Is the CCSD density matrix that of any state? H₂CNF with its H1–C–N–F dihedral at 100°, (6e, 6o)

The model geometry is planar Cs, with these bond lengths in Å: C–N 1.27; N–F 1.38; C–H1 1.09; C–H2 1.09. Angles: F–N–C 110°, H1–C–N 116°, H2–C–N 123°. Dihedral: H1–C–N–F 180°. From there the two halves turn rigidly about C–N, until the dihedral H1–C–N–F is 100°. H is the Coulomb Hamiltonian of 6 electrons in the 6 natural orbitals of a singlet CASSCF/cc-pVDZ solution, with 9 inner orbitals kept full. This finite model is defined by its integrals in double precision, and its lower bounds say nothing about the continuum.

Orbitals (main atomic weights):
1: σ(C–N); N 2p 51%, C 2p 31%
2: σ(N–F); F 2p 60%, N 2p 35%
3: mixed; N 2p 52%, C 2p 40%
4: π*(C–N, N–F); C 2p 48%, N 2p 40%
5: σ*(N–F); N 2p 49%, F 2p 27%
6: σ*(C–N); C 2p 29%, N 2p 28%, C 2s 23%

The determinant Φ with occupations |222000⟩ lies at −192.6875 hartree. E is H's lowest singlet eigenvalue, in millihartree (mEh) from there, and −E will be called the correlation energy. Which positivity conditions do the CCSD moments break, and does that take the CCSD energy below E?

Energy bounds are rounded outwards (lower ones down, upper ones up), and the Hartree–Fock, MP2, CCSD and CCSD(T) energies towards E. The bounds' gaps, and the percentages that follow, come from the printed numbers.

⟨H⟩ is linear in the one- and two-electron density matrices (the moments), so its minimum under conditions that every state obeys is a lower bound, here certified in interval arithmetic. The minimizing moments are called the optimum. With annihilators a, occupations n = a†a and their total N, ⟨B†B⟩ ≥ 0 for any linear combination B of monomials aa (D), a†a† (Q) or a†a (G). For aaa (T1) or a†aa (T2), the three-electron terms cancel in ⟨B†B + BB†⟩ ≥ 0. The moments are spin-invariant, and obey the sum rules ⟨X(N − 6)⟩ = ⟨XS_z⟩ = 0 for X = 1 or a†a.

Full CI (175 singlet functions) gives a state Ψ with the leading weights |222000⟩ 0.847, |220200⟩ 0.110, |202020⟩ 0.013, |211110⟩ 0.0072, |121101⟩ 0.0064, |202110⟩ 0.0040. Ψ proves E ≤ −130.930 and is numerically exact, so a lower bound's gap to that is its own slack. MP2, CCSD (iterated from the CISD amplitudes) and CCSD(T) are floating-point values for the same H, on the restricted Hartree–Fock solution that Φ relaxes to. Its HOMO–LUMO gap is 0.48 hartree. In mEh from Φ, it lies at −1.153, MP2 at −88.363, CCSD at −129.784 and CCSD(T) at −130.547.

The CCSD moments are symmetrized matrix elements between its left (Λ) and right states. They obey the sum rules and give its energy, but since the two states differ, squares need not be positive. Like the optima, they are uncertified. In this selection, n with no arrow counts both spins, and S is an orbital's spin.
rounded mean of | Ψ | CCSD | DQG+T1+T2 | DQG
n₁ | 1.981 | 1.982 | 1.981 | 1.977
n₂ | 1.949 | 1.950 | 1.949 | 1.948
n₃ | 1.756 | 1.761 | 1.756 | 1.733
n₄ | 0.248 | 0.243 | 0.248 | 0.269
n₅ | 0.048 | 0.047 | 0.048 | 0.051
n₆ | 0.018 | 0.018 | 0.019 | 0.022
a†₄↑a†₄↓a₃↓a₃↑ | −0.312 | −0.310 | −0.312 | −0.329
a†₅↑a†₅↓a₂↓a₂↑ | −0.120 | −0.120 | −0.120 | −0.129
a†₆↑a†₆↓a₁↓a₁↑ | −0.063 | −0.062 | −0.063 | −0.073
S₄·S₅ | −0.009 | −0.010 | −0.009 | −0.007
S₂·S₃ | −0.006 | −0.007 | −0.006 | −0.005

An eigenvalue is the least value of a condition's mean square over B with coefficients of norm 1. For the CCSD moments:
condition | eigenvalue | its operator B
D | −0.00050 | 0.70 a₅↓a₅↑ − 0.48 a₅↓a₄↑ + 0.48 a₅↑a₄↓ + 0.15 a₄↓a₄↑ + …
Q | −0.00034 | 0.72 a†₂↑a†₂↓ − 0.39 a†₃↑a†₃↓ + 0.36 a†₂↑a†₃↓ − 0.36 a†₂↓a†₃↑ + 0.19 a†₁↑a†₁↓ + …
G | −0.00055 | 0.53 a†₂↑a₅↑ + 0.53 a†₂↓a₅↓ − 0.32 a†₁↑a₆↑ − 0.32 a†₁↓a₆↓ + 0.28 a†₃↑a₄↑ + …
T1 | −0.00009 | 0.57 a₆↑a₃↓a₃↑ + 0.39 a₄↑a₃↓a₁↑ + 0.27 a₄↓a₄↑a₂↑ − 0.24 a₄↓a₃↑a₁↑ − 0.21 a₅↑a₃↓a₁↑ + …
T2 | −0.0014 | 0.45 n₄↓a₃↑ + 0.43 n₄↑a₃↑ − 0.38 a†₃↓a₄↓a₄↑ − 0.27 n₃↓a₃↑ + 0.22 n₅↑a₃↑ + …

CCSD violates D, for example on orbitals 2 [σ(N–F)], 3 [mixed], 4 [π*(C–N, N–F)] and 5 [σ*(N–F)]. Take B₁ = a₃↑a₂↑ and B₂ = a₅↑a₄↑.
rounded mean of | Ψ | CCSD
B₁†B₁ = n₂↑n₃↑ | 0.855080 | 0.855109
B₂†B₂ = n₄↑n₅↑ | 0.002598 | 0.000014
B₁†B₂ = a†₂↑a†₃↑a₅↑a₄↑ | 0.002257 | 0.004518
In the last column the cross term's size exceeds the Cauchy–Schwarz limit √(0.855109×0.000014) = 0.003460. For B = B₁ − 136B₂, ⟨B†B⟩ = 0.855109 + 18496×0.000014 − 272×0.004518 = −0.114843, against 48.293784 in Ψ.

CCSD violates Q, for example on orbitals 2 [σ(N–F)], 3 [mixed], 4 [π*(C–N, N–F)], 5 [σ*(N–F)] and 6 [σ*(C–N)]. Take B₁ = a†₄↑a†₆↑, B₂ = a†₄↑a†₅↑ and B₃ = a†₂↑a†₃↑.
rounded mean of | Ψ | CCSD
B₁†B₁ = (1−n₄↑)(1−n₆↑) = 1 − n₄↑ − n₆↑ + n₄↑n₆↑ | 0.868291 | 0.869960
B₂†B₂ = (1−n₄↑)(1−n₅↑) = 1 − n₄↑ − n₅↑ + n₄↑n₅↑ | 0.854807 | 0.854821
B₃†B₃ = (1−n₂↑)(1−n₃↑) = 1 − n₂↑ − n₃↑ + n₂↑n₃↑ | 0.002577 | 0.000025
B₁†B₂ = −(1 − n₄↑)a†₅↑a₆↑ | 0.000030 | 0.000040
B₁†B₃ = a₆↑a₄↑a†₂↑a†₃↑ = a†₂↑a†₃↑a₆↑a₄↑ | 0.003606 | 0.003207
B₂†B₃ = a₅↑a₄↑a†₂↑a†₃↑ = a†₂↑a†₃↑a₅↑a₄↑ | 0.002257 | 0.004518
For B = B₁ + B₂ − 172B₃, the last column gives ⟨B†B⟩ = 0.869960 + 0.854821 + 29584×0.000025 + 2×0.000040 − 344×0.003207 − 344×0.004518 = −0.192939, against 75.944254 in Ψ.

The lower bounds L are:
conditions | L | gap over −E | seconds
DQ | −419.892 | 221% | 0.07
DQG | −139.934 | 6.9% | 0.1
DQG+T1 | −133.014 | 1.6% | 0.2
DQG+T1+T2 | −131.146 | 0.16% | 1.4
Each comes with an identity ⟨H⟩ − L = a sum of squares, which holds for any moments that obey the sum rules. Split by condition, the certificates found give, in mEh:
certificate | moments | D | Q | G | T1 | T2 | rounding | ⟨H⟩ − L
DQ | Ψ | 147.397 | 141.564 | – | – | – | 0.001 | 288.962
DQ | CCSD | 147.997 | 142.111 | – | – | – | 0.000 | 290.108
DQG | Ψ | 1.205 | 0.831 | 6.967 | – | – | 0.001 | 9.004
DQG | CCSD | 1.137 | 0.802 | 8.211 | – | – | 0.000 | 10.150
DQG+T1 | Ψ | 0.151 | 0.056 | 1.058 | 0.817 | – | 0.002 | 2.084
DQG+T1 | CCSD | −0.022 | 0.081 | 2.243 | 0.928 | – | 0.000 | 3.230
DQG+T1+T2 | Ψ | 0.000 | 0.005 | 0.083 | 0.004 | 0.123 | 0.001 | 0.216
DQG+T1+T2 | CCSD | 0.001 | 0.008 | 0.445 | 0.022 | 0.887 | −0.001 | 1.362

CCSD is at least 1.146 mEh above E (about 0.88% of −E), although no state has its moments. CCSD(T) is at least 0.383 mEh above E (about 0.29% of −E). MP2 is at least 42.567 mEh above E (about 33% of −E).